Smearing bounds for a quantum plasma of three species

Point charges Z fill space on a rigid background of charge density −3/(4πr_s³), with Coulomb forces, in Hartree units. We bound the ground-state energy per particle, ε, at r_s = 0.05, 0.15, 1.5 and 5.

Species | Fixed share | Z | Mass | Statistics
A | 0.1 | 1 | 1 | Bose
B | 0.4 | 2 | 3 | Fermi, four flavours
C | 0.5 | 5 | 4 | Fermi, four flavours

Bounds are rounded outwards (lower ones down, upper ones up) unless marked ≈, and each species' trial energy is rounded up. Gaps come from the printed numbers.

Following Lieb and Narnhofer, smear each charge over a radius R, with a share Q(y) of it within yR. By Newton's theorem that lowers the repulsion, and with the self-energies Z²α/R added the electrostatic energy is positive. Here α = (1 + ∫₀¹Q²/y² dy)/2. The background costs ZβR²/(2r_s³) more, with β = ∫₀¹y² dQ. The best R = r_s∛(Zα/β) bounds the potential energy by −cZ^(5/3)/r_s, where c = (3/2)∛(α²β).

(a) The density ∝ y²(1 + 5y)(1 − y) has Q = (21/16)y⁵ + (35/8)y⁶ − (75/16)y⁷, so Q²/y² = (441/256)y⁸ + (735/64)y⁹ + (875/128)y¹⁰ − (2625/64)y¹¹ + (5625/256)y¹². Then 2α = 1 + 49/256 + 147/128 + 875/1408 − 875/256 + 5625/3328 = 45157/36608, and β = 15/16 + 105/32 − 175/48 = 55/96. So ∛(α/β) = 1.025 and c ≤ 0.9027.

(b) The density ∝ y²(1 + 3y)(1 − y⁴) has Q = (9/13)y⁵ + (45/26)y⁶ − (5/13)y⁹ − (27/26)y¹⁰, so Q²/y² = (81/169)y⁸ + (405/169)y⁹ + (2025/676)y¹⁰ − (90/169)y¹² − (36/13)y¹³ − (1215/338)y¹⁴ + (25/169)y¹⁶ + (135/169)y¹⁷ + (729/676)y¹⁸. Then 2α = 1 + 9/169 + 81/338 + 2025/7436 − 90/2197 − 18/91 − 81/338 + 25/2873 + 15/338 + 729/12844 = 65386830/54641587, and β = 45/91 + 135/104 − 45/143 − 45/52 = 4905/8008. So ∛(α/β) = 0.9922 and c ≤ 0.9046.

(c) The density ∝ y²(1 + 2y²)(1 − y⁵) has Q = (21/23)y⁵ + (30/23)y⁷ − (21/46)y¹⁰ − (35/46)y¹², so Q²/y² = (441/529)y⁸ + (1260/529)y¹⁰ + (900/529)y¹² − (441/529)y¹³ − (1365/529)y¹⁵ − (1050/529)y¹⁷ + (441/2116)y¹⁸ + (735/1058)y²⁰ + (1225/2116)y²². Then 2α = 1 + 49/529 + 1260/5819 + 900/6877 − 63/1058 − 1365/8464 − 175/1587 + 441/40204 + 35/1058 + 1225/48668 = 1869475475/1586771472, and β = 15/23 + 70/69 − 35/92 − 15/23 = 175/276. So ∛(α/β) = 0.9758 and c ≤ 0.9056.

The uniform ball has α = β = 3/5 and c = 9/10, the best of these. Here ⟨Z^(5/3)⟩ = 0.1 + 0.4 × 3.1748 + 0.5 × 14.620 = 8.6799, which one radius for all would raise to ∛(⟨Z²⟩²⟨Z⟩) = ∛(14.2² × 3.4) = 8.8176. Ideal Fermi seas bound the kinetic energy by (0.4 × 0.055709 + 0.5 × 0.048483)/r_s² ≈ 0.046525/r_s². From above, fermions take the best of a Fermi sea, a polarized one and a polarized determinant of Gaussians on a bcc lattice while bosons take a Bogoliubov state or a bcc crystal of Gaussians. The species are either mixed but independent, or apart in neutral domains, and the table has each one's energy per particle.

r_s | 0.05 | 0.15 | 1.5 | 5
ε ≥, uniform balls of one radius | −140.2 | −50.84 | −5.270 | −1.586
ε ≥, (a) | −138.1 | −50.17 | −5.203 | −1.566
ε ≥, (b) | −138.5 | −50.28 | −5.214 | −1.569
ε ≥, (c) | −138.7 | −50.34 | −5.220 | −1.571
ε ≥, uniform balls with R ∝ ∛Z | −137.7 | −50.02 | −5.188 | −1.561
A mixed | −1.3 (Bogoliubov) | −0.55 (Bogoliubov) | −0.068 (Bogoliubov) | −0.032 (crystal)
B mixed | 8.1 (sea) | −2.27 (sea) | −0.846 (crystal) | −0.298 (crystal)
C mixed | −108.8 (crystal) | −54.07 (crystal) | −7.097 (crystal) | −2.235 (crystal)
ε ≤, mixed | −51.2 | −27.99 | −3.893 | −1.239
A apart | −3.5 (Bogoliubov) | −1.46 (Bogoliubov) | −0.204 (Bogoliubov) | −0.066 (Bogoliubov)
B apart | 35.4 (sea) | −1.20 (sea) | −1.231 (crystal) | −0.458 (crystal)
C apart | −112.6 (crystal) | −58.46 (crystal) | −7.819 (crystal) | −2.469 (crystal)
ε ≤, apart | −42.4 | −29.85 | −4.422 | −1.424
best gap/(0.9⟨Z^(5/3)⟩/r_s) | 55% | 39% | 15% | 8.8%